The best order of 7 unequal inverse-square repellers in a linear harmonic trap

7 classical particles move on the x axis: 5 of kind A (charge q = 1, trap energy 0.5x²), 1 of kind B (charge q = 4, trap energy 2x²) and 1 of kind C (charge q = 9, trap energy 4.5x²). A pair at distance r adds qq′/r². Find the order in the ground state, and enclose its energy E₀.

Bounds, including the cost of other orders, are rounded outwards (lower ones down, upper ones up) after allowing for numerical error, which can move even a round value, and the closest rival's energy is rounded down and its slack up. Percentages come from the printed bounds.

Clusters first. Write each trap energy as kx²/2. The k total 18, so Lagrange's identity bounds the trap energy below by Σ_pairs kk′r²/36, and each pair can be minimized alone.
pair | number | energy | best r | minimum
AA | 10 | (1/36)r² + 1/r² | 2.449 | 0.3333
AB | 5 | (1/9)r² + 4/r² | 2.449 | 1.3333
AC | 5 | (1/4)r² + 9/r² | 2.449 | 3.0000
BC | 1 | r² + 36/r² | 2.449 | 12.0000
So E₀ ≥ 36.99. The sum of a triple's three such pair energies has the minimum (certified as below) AAA 1.225 (×10), ABA 3.317 (×10), ACA 6.679 (×10), ACB 17.587 (×5). Each pair lies in 5 triples, and dividing the total by 5 gives E₀ ≥ 40.02. The 35 clusters of 4, divided by 10, give 44.41. The 21 clusters of 5, divided by 10, give 47.66.

In a fixed order each pair energy is convex in x′ − x, so it lies above its tangent at trial positions, a constant force 2qq′/r³. The particles then decouple. With G the net force on one from the others, minimizing kx²/2 − Gx gives E ≥ E_trial − Σ (kx − G)²/(2k) for that whole order. Take AAACBAA at −3.63, −2.71, −1.89, −0.43, 1.46, 2.67, 3.6. For each later particle, a row gives the distance, the pair energy and the force on that particle.
A₁ | 0.92, 1.1815, 2.5684 | 1.74, 0.3303, 0.3796 | 3.2, 0.8789, 0.5493 | 5.09, 0.1544, 0.0607 | 6.3, 0.0252, 0.008 | 7.23, 0.0191, 0.0053
A₂ | 0.82, 1.4872, 3.6273 | 2.28, 1.7313, 1.5187 | 4.17, 0.23, 0.1103 | 5.38, 0.0345, 0.0128 | 6.31, 0.0251, 0.008
A₃ | 1.46, 4.2222, 5.7838 | 3.35, 0.3564, 0.2128 | 4.56, 0.0481, 0.0211 | 5.49, 0.0332, 0.0121
C₄ | 1.89, 10.0781, 10.6647 | 3.1, 0.9365, 0.6042 | 4.03, 0.5542, 0.275
B₅ | 1.21, 2.7321, 4.5158 | 2.14, 0.8734, 0.8163
A₆ | 0.93, 1.1562, 2.4865
particle | G | kx | slack
A₁ | −3.5713 | −3.63 | 0.0017
A₂ | −2.7087 | −2.71 | 8.5×10⁻⁷
A₃ | −2.0229 | −1.89 | 0.0088
C₄ | −3.6921 | −3.87 | 0.0018
B₅ | 5.7164 | 5.84 | 0.0019
A₆ | 2.6754 | 2.67 | 1.5×10⁻⁵
A₇ | 3.6032 | 3.6 | 5.1×10⁻⁶
The rows' pair energies sum to 2.5894 + 3.5081 + 4.6599 + 11.5688 + 3.6055 + 1.1562, and the trap adds 27.1863. The minimum for AAACBAA is therefore in [54.259, 54.275].

trial for AAACBAA | lower | upper | gap/E₀
equal spacing 1.2 from −3.7, matched to the equilibrium | −164 | 65 | 422%
equilibrium rounded to 0.1 | 53.95 | 54.30 | 0.64%
equilibrium rounded to 0.01 | 54.259 | 54.275 | 0.029%
equilibrium rounded to 0.001 | 54.273333 | 54.273418 | 0.00016%
Measured from the final upper bound, the cluster bounds leave 32%, 26%, 18% and 12%.

The closest rival, AAABCAA, taken at −3.81, −2.92, −2.14, −1.04, 0.81, 2.41, 3.38, has the unbalanced forces −0.029, −0.03, 0.039, 0.092, −0.143, 0.031, −0.01, so it can't go below its energy less its slack, 55.056 − 0.005 = 55.051. Certifying all 21 orders (up to reflection) at their equilibria, in interval arithmetic, took 0.04 s. The table has the lowest 14 and the highest two.
rank | order | spacings | E, at least
1 | AAACBAA | 0.91, 0.82, 1.47, 1.88, 1.21, 0.93 | 54.273412
2 | AAABCAA | 0.89, 0.78, 1.10, 1.85, 1.60, 0.97 | 55.056
3 | AAACABA | 0.91, 0.81, 1.46, 1.38, 1.10, 1.40 | 55.078
4 | AAAACBA | 0.89, 0.77, 0.74, 1.38, 1.94, 1.42 | 55.221
5 | AABACAA | 0.92, 1.19, 1.06, 1.35, 1.60, 0.97 | 55.27
6 | AAAACAB | 0.89, 0.77, 0.74, 1.37, 1.41, 1.15 | 56.76
7 | AACAABA | 0.96, 1.59, 1.30, 0.68, 1.03, 1.37 | 56.79
8 | AAACAAB | 0.91, 0.81, 1.45, 1.32, 0.70, 1.08 | 57.30
9 | AAABACA | 0.88, 0.77, 1.08, 1.04, 1.34, 1.85 | 57.30
10 | AAAABCA | 0.87, 0.75, 0.71, 1.03, 1.82, 1.85 | 57.56
11 | AAAAACB | 0.87, 0.75, 0.70, 0.69, 1.32, 2.01 | 57.98
12 | AABAACA | 0.91, 1.17, 1.00, 0.67, 1.29, 1.84 | 58.25
13 | AACAAAB | 0.96, 1.58, 1.27, 0.66, 0.66, 1.04 | 59.36
14 | ABAAACA | 1.36, 0.99, 0.64, 0.65, 1.26, 1.83 | 60.12
20 | ABAAAAC | 1.34, 0.97, 0.62, 0.61, 0.63, 1.24 | 65.06
21 | BAAAAAC | 1.00, 0.63, 0.60, 0.60, 0.62, 1.23 | 68.00
The first equilibrium's energy is at most 54.273413. So 54.273412 ≤ E₀ ≤ 54.273413, and the ground state is AAACBAA. Any inequivalent order costs at least 0.78 more, about 1.4% of E₀.